The form factor and mean inverse radius of a valence electron in Hellmann's pseudopotential, for l = 1

One particle moves in the 3D continuum with H = −½∇² + V, where V = −1/r + exp(−2r)/(2r). Its lowest state with angular momentum l = 1 is ψ, with energy E₀. Enclose the form factor F = ⟨sin(qr)/(qr)⟩ at q = 1/3 and the mean inverse radius ⟨1/r⟩, using trial functions that are r exp(−κr) times a polynomial of n terms. Bounds are rounded outwards. Widths are taken from the printed bounds; other table entries, intermediate steps and diagnostics use unrounded values.

The bound τ is rounded up, except where it multiplies another number. The table's energies E are rounded up too.

The core term is positive, so V ≥ −1/r, and the second l = 1 level is at least that Coulomb problem's, β = −1/18.

Take the radial trial function φ = (1 + r/5)g, with g = r exp(−3r/5). Averages over the density g²r² are [rᵏ exp(−μr)] = (324/3125)(k + 4)!/(6/5 + μ)^(k + 5). Hφ = hg, with h = −1/(5r) − 1/50 − 9r/250 + (1/(2r) + 1/10) exp(−2r). The squared norm is 1 + 5/3 + 5/6 = 7/2, while [(1 + r/5)h] = −3/50 − 3/50 − 1/6 − 3/20 + 243/81920 + 243/163840 + 243/1048576 ≈ −0.431985 and [h²] ≈ 0.0534587. So E ≈ −0.12342, which before rounding leaves the variance σ² ≈ 4.0319×10⁻⁵. By Temple and Eckart, φ's angle to ψ has tan θ ≤ τ = σ/(β − E) = 0.0063497/0.067869 ≈ 0.09356.

Expanding ⟨ψ|A|φ⟩ about either state shows that their means differ by at most τ(Δ + Δ_ψ), where Δ and Δ_ψ are the standard deviations of A in φ and ψ. For A = sin(r/3)/(r/3), φ has ⟨A⟩ ≈ 0.5881 and ⟨A²⟩ ≈ 0.41628, so Δ = 0.2654. The gap limits ψ's spread: Aψ's excited part has the energy ½⟨A′²⟩, so Δ_ψ² ≤ ⟨A′²⟩/(2(β − E)) ≤ 0.4524², as |A′| ≤ 1/6. So ⟨A⟩ ≤ 0.5881 + 0.09356×(0.2654 + 0.4524) ≈ 0.6553, and likewise ⟨A⟩ ≥ 0.520.

For A = 1/r, φ has ⟨A⟩ = 26/105 ≈ 0.2476 and ⟨A²⟩ = 2/25, so Δ = 0.1367. For l = 1, the kinetic energy T obeys T/2 − 1/r ≥ −1/4, so T ≤ 2(H + 1/4), and Hardy's 1/r² ≤ 8T/9 gives Δ_ψ² ≤ 0.2250 − ⟨A⟩² ≤ 0.4199², with the lower bound found next. So ⟨A⟩ ≤ 0.2476 + 0.09356×(0.1367 + 0.4199) ≈ 0.2997. From below, A ≥ 0 is enough (Weinhold): ⟨A⟩ ≥ ⟨ψ|A|φ⟩²/0.2476 ≥ (0.2476 − 0.09356×0.1367)²/(0.2476(1 + τ²)) ≈ 0.2207.

Each row takes the round κ with the least τ, in a range set by a numerical estimate of ⟨r⟩, with round coefficients up to n = 2 and Ritz vectors beyond, all evaluated in exact rationals. The times leave out the search:
n | κ | ms | E | σ | τ | F in φ | in ψ | ⟨1/r⟩ in φ | in ψ
1 | 1/2 | 0.3 | −0.123456 | 0.0128 | 0.189 | 0.5832 | [0.445, 0.721] | 0.2500 | [0.191, 0.360]
2 | 3/5 | 1 | −0.123424 | 0.00635 | 0.0936 | 0.5881 | [0.520, 0.656] | 0.2476 | [0.220, 0.300]
3 | no smaller τ found | – | – | – | – | – | – | – | –
4 | 2/3 | 3 | −0.123555 | 0.00296 | 0.0435 | 0.5735 | [0.541, 0.606] | 0.2448 | [0.232, 0.269]
6 | 4/5 | 5 | −0.123556 | 0.000707 | 0.0104 | 0.5735 | [0.565, 0.582] | 0.2448 | [0.2418, 0.2505]
8 | 4/5 | 9 | −0.123557 | 0.000126 | 0.00185 | 0.5734 | [0.5720, 0.5748] | 0.2448 | [0.2442, 0.2458]
12 | 4/5 | 140 | −0.123557 | 1.03×10⁻⁵ | 0.000152 | 0.57339 | [0.57327, 0.57351] | 0.24476 | [0.24471, 0.24484]

The last intervals are 0.042% and 0.053% of their middles wide. Finite differences (uncertified) give F = 0.5734 and ⟨1/r⟩ = 0.2448, and the rest of the spectrum from −0.0551, so β keeps 99% of the gap. The worked φ's true tan θ is 0.037, against 0.094. For F, the true Δ_ψ is 0.279, against the last row's bound of 0.452.